Searching for the best lower bound from a fixed number of operators: one C–C σ bond and one C–H σ bond of the molecule CC1OC1NN with its C1–C2 bond stretched to 1.75 Å

The molecule C₃H₈N₂O (SMILES CC1OC1NN, with its heavy atoms numbered from the left), with its C1–C2 bond stretched from 1.51 to 1.75 Å. Bond lengths in Å: C1–H7 1.09. We keep 4 electrons in 6 localized RHF/6-31G orbitals, and freeze the other 44. Filled in the mean field: 1 = σ(C1–H7), 2 = σ(C1–C2). Empty: 3 = σ*(C1–C2), 4 = σ*(C1–H7), 5 = outer σ(C1–H7), 6 = outer sp(C1). Outer orbitals lie beyond the valence shells.

Let a_p and b_p remove an up and a down electron from orbital p, and E_pq = a_p†a_q + b_p†b_q. Then H = Σ h_pq E_pq + ½ Σ (pq|rs) (E_pq E_rs − δ_qr E_ps) is defined by these rounded integrals, with h_pq = h_qp and (pq|rs) = (qp|rs) = (rs|pq). Any others are set to zero. That can drop small repulsion integrals, apart from their mean field, which we add to h. With that and the rounding, this H is only a model of the active space. Energies are in millihartree.
h11 = −2099, h22 = −1968, h33 = −1362, h44 = −1219, h55 = −694, h66 = −674, h12 = −126, h13 = −57, h14 = −148, h15 = 218, h23 = −163, h24 = −51, h25 = −24, h26 = 145, h34 = −9, h35 = −18, h36 = 93, h45 = 118, h46 = 7, h56 = −17
(11|11) = 684, (11|22) = 379, (11|33) = 402, (11|44) = 634, (11|55) = 507, (11|66) = 406, (22|22) = 612, (22|33) = 575, (22|44) = 380, (22|55) = 311, (22|66) = 395, (33|33) = 585, (33|44) = 404, (33|55) = 318, (33|66) = 403, (44|44) = 636, (44|55) = 487, (44|66) = 400, (55|55) = 432, (55|66) = 338, (66|66) = 382
(12|12) = 16, (13|13) = 21, (14|14) = 157, (15|15) = 88, (16|16) = 16, (23|23) = 156, (24|24) = 16, (26|26) = 40, (34|34) = 20, (36|36) = 62, (45|45) = 61, (46|46) = 16, (56|56) = 31
(11|12) = 14, (11|15) = −154, (11|23) = 100, (11|24) = 25, (11|25) = 12, (11|26) = −34, (11|36) = −63, (11|45) = 43, (11|46) = −38, (22|12) = 22, (22|13) = 28, (22|14) = 80, (22|15) = −32, (22|23) = −20, (22|26) = −78, (22|35) = 25, (22|36) = −57, (22|46) = −28, (22|56) = 40, (33|12) = 17, (33|13) = 22, (33|14) = 93, (33|15) = −44, (33|26) = −90, (33|35) = 23, (33|36) = −66, (33|46) = −28, (33|56) = 33, (44|14) = −17, (44|15) = −142, (44|23) = 104, (44|24) = 19, (44|26) = −42, (44|36) = −71, (44|45) = 44, (44|46) = −34, (55|14) = −49, (55|15) = −93, (55|23) = 52, (55|24) = 16, (55|36) = −26, (55|45) = 48, (55|46) = −19, (66|12) = 16, (66|13) = 12, (66|14) = 51, (66|15) = −37, (66|23) = 71, (66|26) = −40, (66|36) = −60, (66|46) = −21, (66|56) = 15
(12|13) = 17, (12|24) = 13, (12|34) = 14, (12|56) = 14, (13|24) = 13, (13|34) = 18, (13|46) = −12, (13|56) = 14, (14|15) = 16, (14|16) = −16, (14|23) = 40, (14|26) = −33, (14|36) = −44, (14|45) = −67, (14|56) = 23, (15|23) = −27, (15|26) = 16, (15|36) = 23, (15|45) = −37, (15|46) = 19, (16|23) = −12, (16|45) = 12, (23|26) = −18, (23|36) = −74, (23|45) = −12, (24|34) = 16, (26|36) = 36, (36|45) = 14, (36|46) = 14

E₀ is the lowest energy of this finite-basis H for 4 electrons with total spin 0. ⟨H⟩ is linear in the moments γ_pq = ⟨E_pq⟩ and Γ(pq|rs) = ⟨E_pq E_rs⟩ − δ_qr γ_ps, the spin-free one- and two-electron reduced density matrices (RDMs). As H is real, we can take the state to be real, with γ_pq = γ_qp and Γ(pq|rs) = Γ(rs|pq) = Γ(qp|sr). Minimizing ⟨H⟩ over all values of the moments that meet a chosen set of necessary conditions is a semidefinite program, and gives a lower bound (the variational 2-RDM method, or bootstrap).

Our operators are the excitations E_pq, the triplet excitations M_pq = √6 b_p†a_q, the singlet pairs S_pq = b_q a_p + b_p a_q, the triplet pairs T_pq = √6 a_q a_p, the hole pairs S† and T†, and c_p = √2 a_p and c†. The square roots only clear fractions. Averaging a state over all directions of its spin leaves γ and Γ unchanged, so we always do so, for trial states too. Then γ and Γ determine the averages of our operators' products. Normal ordering gives
⟨E_pq†E_rs⟩ = δ_pr γ_qs + Γ(qp|rs)
⟨S_pq†S_rs⟩ = Γ(pr|qs) + Γ(ps|qr)
For holes, add 2δ_pq w_rs + 2δ_rs w_pq − δ_ps w_rq − δ_rq w_ps to each Γ(pq|rs), where w = δ − γ.

The N-representability conditions that we impose are:
- Sum rules, two for the number of electrons and one for the total spin: Σ γ_pp = 4, Σ_r Γ(pq|rr) = 3γ_pq and Σ_r Γ(pr|rq) = 0.
- Box bounds: 0 ≤ γ_pp ≤ 2, 0 ≤ Γ(pp|qq) ≤ 4, and any other γ is within ±1 and Γ within ±2.
- ⟨A†A⟩ ≥ 0 for each single operator A above.
- The square O†O has ⟨O†O⟩ ≥ 0 for every real combination O of the operators in a chosen basis, so that their moment matrix ⟨A†B⟩ is positive semidefinite. It has a block for each type of operator, and the constant 1 counts as type E. Complete blocks give the P (S, T), Q (S†, T†) and G (E, M) conditions.

This H is small enough to diagonalize, so we do that first. To make a trial state, we take the main kets of the exact lowest state, and optimize and round their amplitudes. This trial state, which we don't normalize, gives an upper bound. In its kets, pq creates the singlet pair a_p†b_q† + a_q†b_p†, and pp creates a_p†b_p†.
ψ = 500|11 22⟩ − 60|11 33⟩ − 44|22 44⟩ − 17|22 55⟩ − 11|14 23⟩ + 7|14 26⟩ − 6|11 66⟩ − 6|13 24⟩ + 6|15 23⟩ + 6|33 44⟩ − 5|22 33⟩ − 4|15 26⟩ + 3|11 23⟩ − 3|11 26⟩ − 3|11 44⟩ − 3|12 33⟩ − 3|12 44⟩ + 2|16 23⟩ + 2|22 46⟩ − 2|22 66⟩ + 2|33 55⟩ − |14 36⟩
Its energy is U ≈ −5396.718, and its correlation energy, counted from its first ket, is 43. The orbitals hold 1.98, 1.97, 0.03, 0.02, 0.00 and 0.00 electrons. By the gap we mean U minus the lower bound, and by a gain or loss a rise or fall of the lower bound. We also solve with complete blocks beforehand, and use that bound and E₀ to judge our progress and decide when to stop.

We start with the operators that come nearest to annihilating ψ, those whose ⟨A†A⟩ in ψ is under 0.3 times its average over all states with this number and spin:
Block E: all but the constant, E11, E22, E31, E32, E41, E42, E51, E52, E61 and E62
Block M: all but M31, M32, M41, M42, M51, M52, M61 and M62
Block S: all but S11, S12 and S22
Block S†: S11†, S12†, S13†, S14†, S15†, S16†, S22†, S23†, S24†, S25†, S26†
Block T: all but T12
Block T†: all but T34†, T35†, T36†, T45†, T46† and T56†
Block c: all but c1 and c2
Block c†: c1†, c2†
The bound is then −7114.

We may add 13 operators, and want the smallest gap. We first choose them greedily. At each step we look for single operators or small groups that would rule out the current minimizer, and shortlist them, mainly by cheap estimates that use ψ. We try each candidate by solving again, and keep the one that raises the bound most per operator. Those that we show or work through are picked afterwards: the winner, and a sample that favours large gains and violations. Choices are made before rounding, and ties or very near ties are broken arbitrarily. Gains, losses and computed bounds follow from the rounded gaps, so a very small gain or loss shows as zero. Moments, matrix entries, weights and other diagnostics are each rounded from unrounded values, so they can disagree in the last digits, or show as zero when small. Numbers are computed in floating point unless they are called proved. Proved bounds are rounded outwards, and the windows between them come from the printed numbers, as do percentages. By the minimizer we mean the optimal moments, taken near their analytic centre if they aren't unique.

In tables, O combines the new operators, and perhaps some already in the basis, so that its square has a negative average at the minimizer.

Steps 1 to 4, showing only what we keep:
step | gap | add | O | ⟨O†O⟩ | in ψ | gain
1 | 1717 | E41 | E14 + E15 + E41 | −6.0 | 1.6 | 706
2 | 1011 | E32 | E15 + E16 − E32 | −6.0 | 1.8 | 508
3 | 503 | S11 | S11 + S33 + S66 | −12 | 3.9 | 251
4 | 251.9 | E62 | E26 + 0.6 E62 | −1.7 | 0.68 | 141.9

The dual solution is a certificate: it writes ⟨H⟩ as the bound plus nonnegative terms, such as weighted squares. A term's slack is its value in ψ, so the slacks add up to the gap and show where the bound, or ψ, falls short. In a tight certificate, an operator's square can therefore have a large weight only if the operator nearly annihilates ψ. A certificate's split into squares isn't unique, so squares that we quote in different places can come from different splits.

Step 5. The gap is 110.0. We try 24 candidates, and show 9.
Terms with most slack, taking at most one from each block: 26(2 + Γ(13|24)) has 52; 16(2 + Γ(24|24)) has 32.
(a) The minimizer has Γ(13|24) = −2 (0.00 in ψ; coefficient 26 in ⟨H⟩, counting every term with this moment). For A = S12† and B = S34†,
⟨A†A⟩ = 2 − γ11 − γ22 + Γ(11|22) + Γ(12|21) = 0.05
⟨A†B⟩ = Γ(13|24) + Γ(14|23) = −2.07, ⟨B†B⟩ = 2 − γ33 − γ44 + Γ(33|44) + Γ(34|43) = 1.93
So O = A + 0.6B has ⟨O†O⟩ = −1.7, against 0.63 in ψ.
Adding S34† would constrain Γ(13|24), whose box-bound term has slack 52. It gains 45.0.
(b) The minimizer has Γ(24|24) = −2 (−0.01 in ψ; coefficient 16 in ⟨H⟩), γ22 = 1.94, γ44 = 0.03 and Γ(24|42) = −0.02. For O = E24 + 0.6 E42,
⟨O†O⟩ = [γ44 + Γ(24|42)] + 0.36[γ22 + Γ(24|42)] + 1.2Γ(24|24) = 0.01 + 0.69 − 2.40 = −1.70, against 0.69 in ψ.
Adding E42 would constrain Γ(13|24) and Γ(24|24), whose box-bound terms have slack 52 + 32 = 84. It gains 78.0.
Gains from other candidates: E31 → 48.7; M32 → 54.3; M41 → 46.7; M42 → 72.7; S12 → 49.7; S22 → 43.0; S33† → 12.4.
We keep E42, which moves an electron from σ(C1–C2) to σ*(C1–H7).

Step 6. The gap is 32.0. We try 26 candidates, and show 8.
Terms with most slack: the square of E23 − 0.43 E15 + 0.3 E14 − 0.28 E26 + … with weight 302 has 9; the square of S33 + 0.94 S44 + 0.83 S55 + 0.47 S66 + … with weight 46 has 5.
The off-diagonal moments that lower the minimizer's energy most, relative to ψ, are Γ(23|23) = −0.43 (−0.24 in ψ; coefficient 156 in ⟨H⟩), Γ(14|22) = −0.07 (0.00 in ψ; coefficient 160 in ⟨H⟩), Γ(14|14) = −0.24 (−0.17 in ψ; coefficient 157 in ⟨H⟩) and Γ(15|15) = −0.14 (−0.07 in ψ; coefficient 88 in ⟨H⟩).
The minimizer has Γ(15|26) = −0.11 (−0.03 in ψ; coefficient 32 in ⟨H⟩) and Γ(15|15) = −0.14 (−0.07 in ψ; coefficient 88 in ⟨H⟩). For A = E26, B = E15, C = E51 and D = E62,
⟨A†A⟩ = γ66 + Γ(26|62) = 0.004
⟨A†B⟩ = Γ(15|62) = 0.0043, ⟨B†B⟩ = γ55 + Γ(15|51) = 0.013
⟨A†C⟩ = Γ(15|26) = −0.111, ⟨B†C⟩ = Γ(15|15) = −0.142, ⟨C†C⟩ = γ11 + Γ(15|51) = 1.96
⟨A†D⟩ = Γ(26|26) = −0.074, ⟨B†D⟩ = Γ(15|26) = −0.111, ⟨C†D⟩ = Γ(15|62) = 0.00, ⟨D†D⟩ = γ22 + Γ(26|62) = 1.94
So O = A + 0.9B + 0.1C + 0.1D has ⟨O†O⟩ = −0.021, against 0.019 in ψ.
Adding E51 gains 3.8.
Other candidates:
add | O | ⟨O†O⟩ | in ψ | gain
M32 | M23 − 0.2 M32 | −0.23 | 0.039 | 9.5
M41 | M23 + 0.9 M14 − 0.2 M41 | −0.11 | 0.17 | 2.2
M52 | M16 − 0.6 M13 − 0.06 M52 | −0.014 | 0.017 | 0.0
S22 | S33 + 0.2 S22 | −0.18 | 0.026 | 14.1
S33† | S22† + 0.2 S33† | −0.18 | 0.026 | 11.3
S34† | S12† + 0.16 S34† | −0.010 | 0.032 | 0.2
S44† | S11† + 0.6 S22† + 0.1 S44† | −0.052 | 0.032 | 3.6
We keep S22, which takes a singlet pair from σ(C1–C2). To see why S33 and S22 go together, note that S33|11 33⟩ = S22|11 22⟩. These kets have amplitudes −60 and 500 in ψ, so they cancel in S33 + 0.12 S22. Its square averages to 0.00069 in ψ, against 0.057 for S33 alone. The new certificate has S22 in the square of S33 + 0.22 S66 + 0.15 S36 + 0.15 S22 + …, with weight 165, and its cross terms with S22 supply 99 of the coefficient 156 of Γ(23|23) in ⟨H⟩.

Step 7. The gap is 17.94. We try 27 candidates.
Terms with most slack: the square of E15 − 0.76 E14 − 0.63 E23 + 0.6 E26 + … with weight 176 has 3.7; the square of M21 + 0.66 M46 − 0.63 M36 − 0.58 M35 + … with weight 27 has 2.6.
Off the diagonal, the energy is lowered most by Γ(11|23) = −0.05 (0.02 in ψ; coefficient 200 in ⟨H⟩), Γ(14|22) = −0.05 (0.00 in ψ; coefficient 160 in ⟨H⟩), Γ(14|14) = −0.22 (−0.17 in ψ; coefficient 157 in ⟨H⟩) and Γ(23|23) = −0.28 (−0.24 in ψ; coefficient 156 in ⟨H⟩).
As a check, we then solve for each operator not yet in block E, with these gains: the constant → 0.13; E11 → 0.14; E22 → 0.13; E31 → 0.87; E51 → 4.16; E52 → 0.00; E61 → 0.07.
And for each not yet in block M: M31 → 0.36; M32 → 0.44; M41 → 0.43; M42 → 0.27; M51 → 0.94; M52 → 0.00; M61 → 0.03; M62 → 0.03.
And for each not yet in block S: S12 → 3.28.
And for each not yet in block S†: S33† → 2.57; S34† → 0.00; S35† → 0.00; S36† → 0.00; S44† → 2.79; S45† → 0.02; S46† → 0.00; S55† → 0.70; S56† → 0.00; S66† → 0.02.
And for each not yet in block T: T12 → 0.03.
The best of these is also the best of our candidates. We keep E51, which moves an electron from σ(C1–H7) to outer σ(C1–H7). Note that E15|22 55⟩ = E51|11 22⟩. These kets have amplitudes −17 and 500 in ψ, so they cancel in E15 + 0.034 E51. Its square averages to 0.0016 in ψ, against 0.0039 for E15 alone.

Steps 8 to 12, showing only what we keep:
step | gap | add | O | ⟨O†O⟩ | in ψ | gain
8 | 13.78 | S12 | S34 + 0.1 S12 | −0.031 | 0.0086 | 3.20
9 | 10.58 | S33† | S22† + 0.1 S33† | −0.035 | 0.0024 | 2.66
10 | 7.92 | S44† | S11† − 0.5 S14† + 0.1 S44† | −0.030 | 0.0074 | 1.77
11 | 6.15 | M32, M41 | M14 + M23 − 0.2 M32 − 0.1 M41 | −0.11 | 0.028 | 1.42
12 | 4.73 | M51 | M15 + 0.4 M11 − 0.05 M51 | −0.0058 | 0.0031 | 0.65

With 13 operators added, the bound is −5400.80 and the gap is 4.08.

Later choices can make earlier ones redundant, so we next try swaps. We take out each of the added operators in turn, try up to 20 likely others in its place, and list the best of them. For up to seven rounds we make the best swap, unless it gains very little. After the first round, a table may show only the best swap and a random sample of the others.

Swap 1. The gap is 4.08.
Slack in each block or other part of the certificate, leaving out any that rounds to zero: E 1.44, M 0.89, S 0.76, S† 0.48, T 0.51.
take out | gap without it | put in | gap then
E32 | 21.56 | T12 | 18.28
E41 | 15.48 | T12 | 14.80
E42 | 4.25 | E22 | 3.72
E51 | 6.78 | S55† | 6.22
E62 | 6.06 | E22 | 5.56
M32 | 5.10 | T12 | 4.78
M41 | 5.32 | S55† | 4.90
M51 | 4.73 | S55† | 4.09
S11 | 37.9 | E61 | 6.38
S12 | 4.47 | E11 | 4.03
S22 | 6.63 | S66† | 6.01
S33† | 6.13 | S55† | 5.23
S44† | 4.82 | E11 | 4.46
Without E42, the minimizer has Γ(14|26) = 0.069 (0.054 in ψ; coefficient −66 in ⟨H⟩) and Γ(22|26) = −0.038 (−0.012 in ψ; coefficient −156 in ⟨H⟩). For A = E26, B = E41, C = E22 and D = E62,
⟨A†A⟩ = γ66 + Γ(26|62) = 0.00371
⟨A†B⟩ = Γ(14|26) = 0.0687, ⟨B†B⟩ = γ11 + Γ(14|41) = 1.98
⟨A†C⟩ = γ26 + Γ(22|26) = −0.077, ⟨B†C⟩ = Γ(14|22) = 0.04, ⟨C†C⟩ = γ22 + Γ(22|22) = 3.92
⟨A†D⟩ = Γ(26|26) = −0.040, ⟨B†D⟩ = Γ(14|62) = −0.01, ⟨C†D⟩ = Γ(22|26) = −0.04, ⟨D†D⟩ = γ22 + Γ(26|62) = 1.96
So O = A − 0.04B + 0.02C + 0.02D has ⟨O†O⟩ = −0.0010, against 0.0018 in ψ.
We swap E42 for E22.

Swap 2. The gap is 3.72.
take out | gap without it | put in | gap then
E22 | 4.25 | 1 | 3.72
E41 | 17.33 | T12 | 14.81
M32 | 5.01 | 1 | 4.23
M51 | 4.37 | 1 | 3.15
S12 | 4.25 | 1 | 3.21
Without M51, the minimizer has γ33 = 0.0338 (0.0308 in ψ) and Γ(22|33) = 0.0013 (0.0026 in ψ). For A = E22, B = E33, C = E66 and D = 1,
⟨A†A⟩ = γ22 + Γ(22|22) = 3.9219
⟨A†B⟩ = Γ(22|33) = 0.0013, ⟨B†B⟩ = γ33 + Γ(33|33) = 0.0643
⟨A†C⟩ = Γ(22|66) = 0.0017, ⟨B†C⟩ = Γ(33|66) = 0.0002, ⟨C†C⟩ = γ66 + Γ(66|66) = 0.0039
⟨A†D⟩ = γ22 = 1.96382, ⟨B†D⟩ = γ33 = 0.03378, ⟨C†D⟩ = γ66 = 0.0026, ⟨D†D⟩ = 1
So O = A + B + 0.7C − 2D has ⟨O†O⟩ = −0.0043, against 0.00090 in ψ.
We swap M51 for the constant.

Swap 3. The gap is 3.15.
Terms with most slack: the square of E22 + 0.94 E33 + 0.64 E66 − 1.99 + … with weight 153 has 0.6; the square of M36 + 0.65 M23 + 0.56 M14 + 0.49 M46 + … with weight 33 has 0.23.
take out | gap without it | put in | gap then
1 | 4.37 | E11 | 3.15
E22 | 4.38 | E11 | 3.15
E51 | 6.62 | M51 | 5.89
M41 | 4.37 | T12 | 3.97
S11 | 39.0 | E61 | 7.31
S12 | 3.51 | E31 | 3.13
Without S12, the minimizer has Γ(13|26) = −0.04 (−0.01 in ψ; coefficient 0 in ⟨H⟩) and γ34 = −0.005 (−0.001 in ψ; coefficient −18 in ⟨H⟩). For A = E26, B = E13, C = E14 and D = E31,
⟨A†A⟩ = γ66 + Γ(26|62) = 0.00363
⟨A†B⟩ = Γ(13|62) = 0.00097, ⟨B†B⟩ = γ33 + Γ(13|31) = 0.0025
⟨A†C⟩ = Γ(14|62) = −0.00718, ⟨B†C⟩ = γ34 + Γ(13|41) = −0.0034, ⟨C†C⟩ = γ44 + Γ(14|41) = 0.0199
⟨A†D⟩ = Γ(13|26) = −0.0445, ⟨B†D⟩ = Γ(13|13) = −0.045, ⟨C†D⟩ = Γ(13|14) = 0.012, ⟨D†D⟩ = γ11 + Γ(13|31) = 1.95
So O = A + 0.7B + 0.4C + 0.04D has ⟨O†O⟩ = −0.00083, against 0.0029 in ψ.
We swap S12 for E31.

Swap 4. The gap is 3.13.
take out | gap without it | put in | gap then
1 | 4.52 | E11 | 3.13
E22 | 4.53 | E11 | 3.13
E31 | 3.51 | S12 | 3.15
E32 | 24.55 | S12 | 18.26
E41 | 19.11 | T12 | 14.86
E51 | 6.90 | M51 | 6.12
E62 | 5.47 | S12 | 5.04
M32 | 5.57 | S12 | 4.17
M41 | 4.92 | S12 | 4.09
S11 | 38.6 | E61 | 7.13
S22 | 4.81 | S66† | 4.34
S33† | 3.95 | S12 | 3.55
S44† | 3.72 | M51 | 3.37
These swaps would gain very little, if anything, so we stop.

A greedy search favours the blocks that it has already opened. So for each block that lacks more than 6 operators at the start, we also try filling it first, and using the others only once it stops gaining. In both stages we undo any last steps that gain little per operator. These are the operators picked, with the gap after each:
Block E first: E41 → 1011; E32 → 503; E51 → 270.2; E31 → 183.0; E62 → 104.0; E42 → 72.6; E61 → 41.4; the constant and E11 → 36.6; S11 → 20.20; S22 → 6.30; S12 → 4.83; M41 → 4.39.
Block M first: M41 → 1210; M32 → 853; M31 → 557; M61 → 380; M51 → 182.0; M62 → 103.2; M42 → 55.8; M52 → 50.6; E32 → 35.1; E41 → 22.81; S11 → 17.17; E51 → 12.08; S44† → 9.54.
Block S† first: S33† → 1382; S44† → 1054; S55† → 884; S66† → 772; S34† → 670; S36† → 599; S46† → 535; S45† → 472; T12 → 215.2; S12 → 56.5; E32 → 36.3; E41 → 21.61; E51 → 14.31.
We also try a beam search, with a tighter shortlist. It extends each basis by only its most promising candidates, and keeps the best four such bases of each size, counting those with equal gaps as one. It picks these, with the gap after each: S11 → 1042; E32 → 392; E62 → 128.3; E31 → 80.0; S22 → 36.6; E41 → 17.75; E51 → 13.57; E11 and E22 → 7.13; M32 → 5.88; M41 → 4.18; S33† and S44† → 3.13.

We can also work downwards, by completing blocks and then repeatedly dropping the new operators that the certificate needs least, until few enough are left:
blocks completed | new operators | gap with them all | left after pruning | gap
all | 45 | 1.870 | E11, E22, E32, E41, E51, E62, M32, M41, S11, S12, S22, S44†, T12 | 3.51

The best choice that we kept is the constant, E22, E31, E32, E41, E51, E62, M32, M41, S11, S22, S33† and S44†, with a gap of 3.13 against the greedy 4.08. It has 10 operators in common with the greedy choice.

Completing every block, which gives all of P, Q and G, would leave a gap of 1.870. Adding the T1 and T2 conditions as well, ⟨O†O + OO†⟩ ≥ 0 for every cubic O, would leave 0.277.

The sum-of-squares certificate for the conditions that we chose, rounded to rational numbers and verified in exact arithmetic, proves E₀ ≥ −5399.86. These are some of its main squares:
weight | operator | slack
365 | E14 + 0.26 E33 + 0.24 E22 − 0.49 + … | 0.23
312 | E15 + 0.35 E22 + 0.32 E66 − 0.69 + … | 0.19
202 | E23 − 0.48 E22 − 0.47 E33 + 0.96 + … | 0.18
154 | E22 + 0.97 E33 + 0.58 E66 − 2 + … | 0.57
75 | M14 + 0.19 M23 − 0.16 M16 + 0.14 M46 + … | 0.07
62 | M23 − 0.23 M16 + 0.21 M26 − 0.16 M44 + … | 0.10
The sum E22 + E33 counts the electrons in σ(C1–C2) and σ*(C1–C2) together, and that number fluctuates much less than its parts: its variance is 0.0023 in ψ, against 0.059 for E33 alone.
Since E15 takes an electron from the nearly empty outer σ(C1–H7), it nearly annihilates ψ, and its square averages to only 0.0039 there.
The sum E22 + E33 counts the electrons in σ(C1–C2) and σ*(C1–C2) together, and that number fluctuates much less than its parts: its variance is 0.0023 in ψ, against 0.060 for E22 alone.

With the trial state, we have proved −5399.86 ≤ E₀ ≤ −5396.71, a window of 3.15, or 7.3% of ψ's correlation energy. Our earlier diagonalization gave E₀ ≈ −5396.98, so the lower bound is off by 2.88 and the upper by 0.27.